Quantum Max Cut on a graph with 7 vertices and 14 edges

On 7 qubits, hᵢⱼ = (1 − SWAPᵢⱼ)/2 projects on a singlet. Bound the top eigenvalue λ of Σ hᵢⱼ over the 14 edges 1–2, 1–3, 1–4, 2–3, 2–6, 2–7, 3–4, 3–5, 3–6, 4–5, 4–7, 5–6, 5–7, 6–7.

Bounds are rounded outwards (lower ones down, upper ones up). Percentages come from the printed bounds, and the share of λ that the matching achieves is rounded down.

Any state's score bounds λ from below. A maximum cut, {1,3,6,7} | {2,4,5}, misses 1–3, 3–6, 4–5, 6–7, and scores 10/2 as a product state. Singlets on the matching 1–2, 3–5, 6–7 leave 1/4 on the other edges, and score 3 + 11/4 = 5.75.

From above, a star of d edges has Σh ≤ (d+1)/2, so the positive parts of 2⟨h⟩ − 1 form a fractional matching. Its dual, yᵢ + yⱼ ≥ 1 with y = 1/2 on every vertex, gives λ ≤ (14 + 3.5)/2 = 8.75.

Squares of Hermitian operators are nonnegative, and expand by h² = h and {hᵢⱼ, hᵢₖ} = (hᵢⱼ + hᵢₖ − hⱼₖ)/2. Images are under (2 4)(5 6).
  (5 − 3(h₁₂ + h₁₃ + h₁₄))² = 25 − 12(h₁₂ + h₁₃ + h₁₄) − 4.5(h₂₃ + h₂₄ + h₃₄), weight 10
  (7 − 3(h₁₂ + h₂₆ + h₂₇) − 4h₂₃)² = 49 − 18(h₁₂ + h₂₆ + h₂₇) − 22h₂₃ − 6(h₁₃ + h₃₆ + h₃₇) − 4.5(h₁₆ + h₁₇ + h₆₇), weight 6, 2 images
  (7 − 2h₁₃ − 3(h₂₃ + h₃₄ + h₃₅ + h₃₆))² = 49 − 12h₁₃ − 16.5(h₂₃ + h₃₄ + h₃₅ + h₃₆) − 3(h₁₂ + h₁₄ + h₁₅ + h₁₆) − 4.5(h₂₄ + h₂₅ + h₂₆ + h₄₅ + h₄₆ + h₅₆), weight 4
  (8 − 3(h₂₇ + h₄₇) − 4(h₅₇ + h₆₇))² = 64 − 22.5(h₂₇ + h₄₇) − 28(h₅₇ + h₆₇) − 4.5h₂₄ − 6(h₂₅ + h₂₆ + h₄₅ + h₄₆) − 8h₅₆, weight 1
  (3 − 2(h₂₆ + h₂₇ + h₆₇))² = 9 − 6(h₂₆ + h₂₇ + h₆₇), weight 18, 2 images
  (3 − 2(h₃₅ + h₃₆ + h₅₆))² = 9 − 6(h₃₅ + h₃₆ + h₅₆), weight 23
  (3 − 2(h₅₆ + h₅₇ + h₆₇))² = 9 − 6(h₅₆ + h₅₇ + h₆₇), weight 13
The weighted sum is ≥ 0, with constant 10×25 + 2×6×49 + 4×49 + 64 + 2×18×9 + 23×9 + 13×9 = 1746. Dropping non-edges, each coefficient of −h should reach 240:
  1–2, 1–4: 10×12 + 6×18 + 4×3 = 240
  1–3: 10×12 + 2×6×6 + 4×12 = 240
  2–3, 3–4: 10×4.5 + 6×22 + 4×16.5 = 243
  2–6, 4–5: 6×18 + 4×4.5 + 6 + 18×6 = 240
  2–7, 4–7: 6×18 + 22.5 + 18×6 = 238.5, short by 1.5 each
  3–5, 3–6: 6×6 + 4×16.5 + 23×6 = 240
  5–6: 4×4.5 + 8 + 23×6 + 13×6 = 242
  5–7, 6–7: 6×4.5 + 28 + 18×6 + 13×6 = 241
Since h ≤ 1, λ ≤ (1746 + 3)/240 = 7.2875.

Diagonalization certifies 6.64058 ≤ λ ≤ 6.64059. Measured from the lower end, the stars are 32% off and these squares 9.7%. At level k of a hierarchy, a semidefinite program finds the best sum of squares of degree-k polynomials in Paulis or swaps:
  Pauli level 1 (13 moments): λ ≤ 8.6297, 30% off
  swap level 1 (70 moments): λ ≤ 6.8398, 3.0% off
  Pauli level 2 (70 moments): λ ≤ 6.8098, 2.5% off
  swap level 2 (127 moments, 0.5 s): λ ≤ 6.64059, <0.001% off

Uncertified ⟨h⟩ at swap level 1 (in brackets, the top eigenstate), for one edge of each symmetry class: 0.66 (0.59) on 1–2, 0.29 (0.02) on 1–3, 0.47 (0.66) on 2–3, 0.36 (0.38) on 2–6, 0.58 (0.64) on 2–7, 0.51 (0.29) on 3–5, 0.47 (0.92) on 5–6, 0.47 (0.29) on 5–7. The relaxation puts 7.791 on the 21 pairs within {1…7}, where a total spin ≥ 1/2 allows (7 − 1)(7 + 3)/8 = 7.5. That constraint alone gives 6.7172, closing 62% of the gap.

Total spin 7/2 scores 0. For each lower total spin S, the top eigenvalue, and its bound from swap level 1 with ⟨hS²⟩ = S(S+1)⟨h⟩ imposed:
  S = 5/2, irrep [6,1], dimension 7 − 1 = 6: x/2 ≈ 3.309, where x² − 11x + 29 = 0; bound 3.310
  S = 3/2, irrep [5,2], dimension 21 − 7 = 14: 5.582; bound 5.586
  S = 1/2, irrep [4,3], dimension 35 − 21 = 14: 6.641; bound 6.702
Only S = 1/2 has a bound reaching λ.

By the printed squares alone, the matching achieves 5.75/7.2875 ≥ 78.9% of λ.